Replacing the long-range repulsion in a C₁₂H₁₀ non-Kekulé diradical with one square and one hexagon by a short-range lower bound

The molecule is C₁₂H₁₀, with the SMILES [CH2]c1cccc([CH2])c1C1=CC=C1. Its 12 carbons, numbered in that order, have one π orbital each, and the 13 bonds are 1–2–…–7, 8–9–10–11–12, 2–8, 6–8 and 9–12. The Hamiltonian is H = −t Σ hᵢⱼ + U Σ nᵢ↑nᵢ↓ + Σ Vᵢⱼ(nᵢ − 1)(nⱼ − 1), where hᵢⱼ = Σσ (c†ᵢσ cⱼσ + h.c.) hops along a bond. Here t = 2.4 eV and U = 11.26 eV. The geometry is idealized as flat, with bonds of 1.4 Å, regular rings and radial bonds from the rings; 2–8–9–10 is trans. The last sum has each pair of atoms once. At r Å apart, Vᵢⱼ is Ohno's form U/√(1 + (Ur/14.4)²) rounded to 0.01 eV, which at the shortest distances gives 7.59 eV at 1.40 Å, 6.11 eV at 1.98 Å and 5.25 eV at 2.425 Å.

E₀ is the lowest energy of this finite Pariser–Parr–Pople model with 12 π electrons. How much of the repulsion can a short-range model keep, while staying below it as an operator?

Bounds are rounded outwards (lower ones down, upper ones up), and the uniform repulsion W is rounded down. Errors come from the printed numbers.

Up to one-body terms the repulsion is ½Σᵢⱼ Vᵢⱼnᵢnⱼ, with Vᵢᵢ = U. Some of its rows are:
atom 1: 11.26, 7.59, 5.25, 3.67, 3.28, 3.67, 2.87, 5.25, 4.68, 3.30, 3.31, 4.70
atom 2: 7.59, 11.26, 7.59, 5.25, 4.68, 5.25, 3.67, 7.59, 5.25, 3.60, 3.24, 4.30
atom 3: 5.25, 7.59, 11.26, 7.59, 5.25, 4.68, 3.28, 5.25, 3.67, 2.79, 2.50, 3.08
atom 4: 3.67, 5.25, 7.59, 11.26, 7.59, 5.25, 3.67, 4.68, 3.28, 2.65, 2.28, 2.65
atom 8: 5.25, 7.59, 5.25, 4.68, 5.25, 7.59, 5.25, 11.26, 7.59, 4.99, 3.98, 4.99
atom 9: 4.68, 5.25, 3.67, 3.28, 3.67, 5.25, 4.68, 7.59, 11.26, 7.59, 6.11, 7.59

Put xᵢ = nᵢ − 1, so that Σxᵢ = 0; all eigenvalues below are on such neutral vectors. If V − W is positive semidefinite on them, dropping ½x·(V − W)x can only lower the energy. This is Onsager's argument, and it leaves the repulsion W and a one-body potential. The simpler model's ground state, tried in the full H, also gives an upper bound. A uniform on-site W can be as large as V's least eigenvalue, 1.610 eV, whose charge pattern is (0.09, −0.40, 0.23, −0.21, 0.23, −0.40, 0.09, 0.55, −0.38, 0.16, −0.12, 0.16). With W = 1.6 eV, the dropped term's mean in H's numerical ground state is spread over V's eigenvectors as follows.

eigenvalue v | ⟨x²⟩ along it | ½(v − 1.6)⟨x²⟩
1.610 | 0.6974 | 0.003
2.057 | 0.5360 | 0.122
2.498 | 0.5674 | 0.255
2.715 | 0.5368 | 0.299
4.064 | 0.4255 | 0.524
4.404 | 0.3126 | 0.438
5.459 | 0.3164 | 0.610
6.247 | 0.2505 | 0.582
9.399 | 0.1700 | 0.663
13.199 | 0.1098 | 0.637
19.675 | 0.0589 | 0.532

A small semidefinite program then chooses, for each of three ranges, a W that is positive semidefinite on neutral vectors and makes that mean nearly least, and V − W ⪰ 0 is checked exactly after rounding. The table has one entry of each symmetry class where some W isn't 0.

atom or pair | V | W on-site | W up to one bond | W up to two bonds
1 | 11.26 | 5.23 | 5.38 | 6.07
2 | 11.26 | 0.65 | 3.62 | 5.75
3 | 11.26 | 2.95 | 4.03 | 6.36
4 | 11.26 | 1.14 | 5.32 | 5.19
8 | 11.26 | 1.78 | 4.12 | 5.63
9 | 11.26 | 1.05 | 3.52 | 5.04
10 | 11.26 | 2.07 | 3.90 | 6.25
11 | 11.26 | 2.57 | 5.56 | 8.06
1–2 | 7.59 | 0 | 1.45 | 2.77
2–3 | 7.59 | 0 | 0.80 | 2.67
2–8 | 7.59 | 0 | 1.08 | 2.32
3–4 | 7.59 | 0 | 1.58 | 2.32
8–9 | 7.59 | 0 | 1.28 | 2.08
9–10 | 7.59 | 0 | 0.69 | 2.23
10–11 | 7.59 | 0 | 1.53 | 3.86
1–3 | 5.25 | 0 | 0 | 1.49
1–8 | 5.25 | 0 | 0 | 0.58
2–4 | 5.25 | 0 | 0 | 0.16
2–6 | 5.25 | 0 | 0 | 0.34
2–9 | 5.25 | 0 | 0 | 0.56
3–5 | 5.25 | 0 | 0 | 0.47
3–8 | 5.25 | 0 | 0 | 0.61
8–10 | 4.99 | 0 | 0 | 0.25
9–11 | 6.11 | 0 | 0 | 1.61
10–12 | 6.11 | 0 | 0 | 1.98

Each interacting model's energy is certified by Barta's inequality in Lieb's cone of spin-reflection-positive states, in about 6.5 s. The best determinant found, with Sᶻ = 1, gives −23.854 eV, which is 1.214 eV above the last row's upper bound. Errors are measured from that bound, as shares of this correlation energy.

W | largest eigenvalue of V − W | dropped term's mean in H's state | Σ⟨nᵢ↑nᵢ↓⟩ in the simpler model | E₀ ≥ | E₀ ≤ | lower bound's error
none (Hartree) | 19.68 | 7.852 | degenerate | −34.967 | – | 815%
uniform on-site | 18.08 | 4.665 | 2.50 | −30.712 | −23.773 | 465%
on-site | 17.65 | 3.566 | 2.31 | −29.279 | −24.247 | 347%
up to one bond | 13.00 | 1.581 | 2.16 | −26.816 | −24.866 | 144%
up to two bonds | 7.39 | 0.816 | 2.08 | −25.938 | −25.006 | 72%
all of V | 0.00 | 0.000 | 1.99 | −25.069 | −25.068 | –

Cutting V off in the fluctuations x, while keeping the one-body potential, isn't safe. Taking U alone or U and the bonds' Vᵢⱼ as W leaves least eigenvalues of −9.65 and −11.49 eV in V − W, and gives energies of about −14.831 and −36.424 eV, the first of which is above E₀.